The monomer–dimer gas on the king's-move lattice with two types of bond

The infinite king's-move lattice has a site at each integer (r₁,r₂). Sites that differ by (1,0), (0,1) or (1,−1) share a bond of type 1, and those that differ by (1,1) share a bond of type 2. Dimers cover bonds, no two sharing a site, with activity 3z on type 1 and z on type 2, where z = 1. Bound the pressure p = lim (ln Z)/N per site.

Bounds are rounded outwards (lower ones down, upper ones up), and the gaps between them come from the printed numbers.

By Heilmann–Lieb the matching polynomial's roots are real, with squares x ≤ 4×19 = 76, as a path continues along bonds of total weight at most 19. So p is the mean of g(x) = ½ ln(1 + x), whose derivatives alternate in sign. By Godsil, ⟨xᵏ⟩ counts closed walks of length 2k on the tree of self-avoiding paths, each outward step weighted by its activity over z.

From any site, the paths of 1, 2, … steps weigh 20, 344, 5492, 84944, 1292996, and the closed walks of 2, 4, … steps 20, 20² + 6×3×17 + 2×19 = 744, 20³ + 2×20×344 + 6×3×17² + 2×19² + 5492 = 33176, then 1612600 and 82413720.
With four rings of 3 bonds per cell, of total weight 72, the mean first departs from that on the tree of all non-reversing paths at k = 3: 33608 − 6×72 = 33176.

For k = 0, 1, …, the moments mₖ = ⟨xᵏ⟩ begin 1, 20, 744, 33176, 1612600, 82413720, 4351681320, 235109670816. The means of (76 − x)xᵏ begin 56, 776, 23368, 908776, 40143880, 1911761400.

A Gauss, Radau or Lobatto rule replaces the spectrum by a few weighted nodes with the same moments up to order K, fixing none, one or both ends of x's range as nodes. The others are the roots of a polynomial that is orthogonal under the weight which vanishes at those ends. The rule integrates a Hermite interpolant of g, whose remainder has one sign, so rules with a node at 0 give lower bounds and the others upper bounds.
K = 1: Lobatto gives (14/19) g(0) + (5/19) g(76), so p ≥ 0.571.
   Gauss gives g(20), so p ≤ 1.523.
K = 2: Radau gives (43/93) g(0) + (50/93) g(186/5), so p ≥ 0.979.
   Radau gives (392/435) g(97/7) + (43/435) g(76) ≈ 1.216 + 0.215, so p ≤ 1.431.
K = 3: Lobatto gives 0.3978 g(0) + 0.5616 g(2921/97) + 0.04064 g(76) ≈ 0 + 0.965 + 0.088, so p ≥ 1.053.
   Gauss, from the roots of 43x² − 2287x + 13748, gives 0.6675 g(6.909) + 0.3325 g(46.28) ≈ 0.6902 + 0.6411, so p ≤ 1.332.
K = 4: Radau, from the roots of 3437x² − 236533x + 3097732, gives 0.2983 g(0) + 0.47404 g(17.595) + 0.22761 g(51.225) ≈ 0 + 0.69278 + 0.45016, so p ≥ 1.142.
   Radau, from the roots of 5519x² − 255921x + 1243334, gives 0.6069 g(5.514) + 0.3762 g(40.86) + 0.01690 g(76) ≈ 0.569 + 0.702 + 0.037, so p ≤ 1.308.
K = 5: Lobatto, from the roots of 621667x² − 38731927x + 438313944, gives 0.27068 g(0) + 0.45424 g(14.862) + 0.26812 g(47.442) + 0.0069600 g(76) ≈ 0 + 0.628 + 0.520 + 0.015, so p ≥ 1.163.
   Gauss, from the roots of 115525x³ − 9746169x² + 199632096x − 574149584, gives 0.48598 g(3.4257) + 0.3472 g(26.79) + 0.166812 g(54.1435) ≈ 0.3614 + 0.5772 + 0.3345, so p ≤ 1.274.

Gaps are relative to the last row's midpoint, p ≈ 1.23.
K | p ≥ | p ≤ | gap/p
6 | 1.192 | 1.265 | 5.9%
7 | 1.200 | 1.250 | 4.1%
8 | 1.211 | 1.246 | 2.8%
9 | 1.214 | 1.239 | 2.0%
These rules and 9 exact moments took 0.8 s. The Mayer series begins 10 − 186 + 16588/3 − 201575 ≈ −196222, with growing terms. Over a range of z, K = 8 gives:
z | p ≥ | p ≤
1/4 | 0.7167 | 0.7202
1/2 | 0.953 | 0.967
1 | 1.211 | 1.246
2 | 1.482 | 1.551
4 | 1.761 | 1.873
10 | 2.134 | 2.316

The covered share of the sites is ρ = ⟨zx/(1 + zx)⟩. Its derivatives in x alternate too, and the rules without the top node are Padé approximants. These are the first few.
ρ ≤ 20z/(1 + 20z) ≤ 0.9524
ρ ≥ 100z/(5 + 186z) ≥ 0.5235
ρ ≤ (860z + 13748z²)/(43 + 2287z + 13748z²) ≤ 0.9086
ρ ≥ (68740z + 2173532z²)/(3437 + 236533z + 3097732z²) ≥ 0.6718
K = 9 gives 0.772 ≤ ρ ≤ 0.835. The Bethe approximation, which ignores rings, gives p ≈ 1.2332, and that is not excluded by the bounds.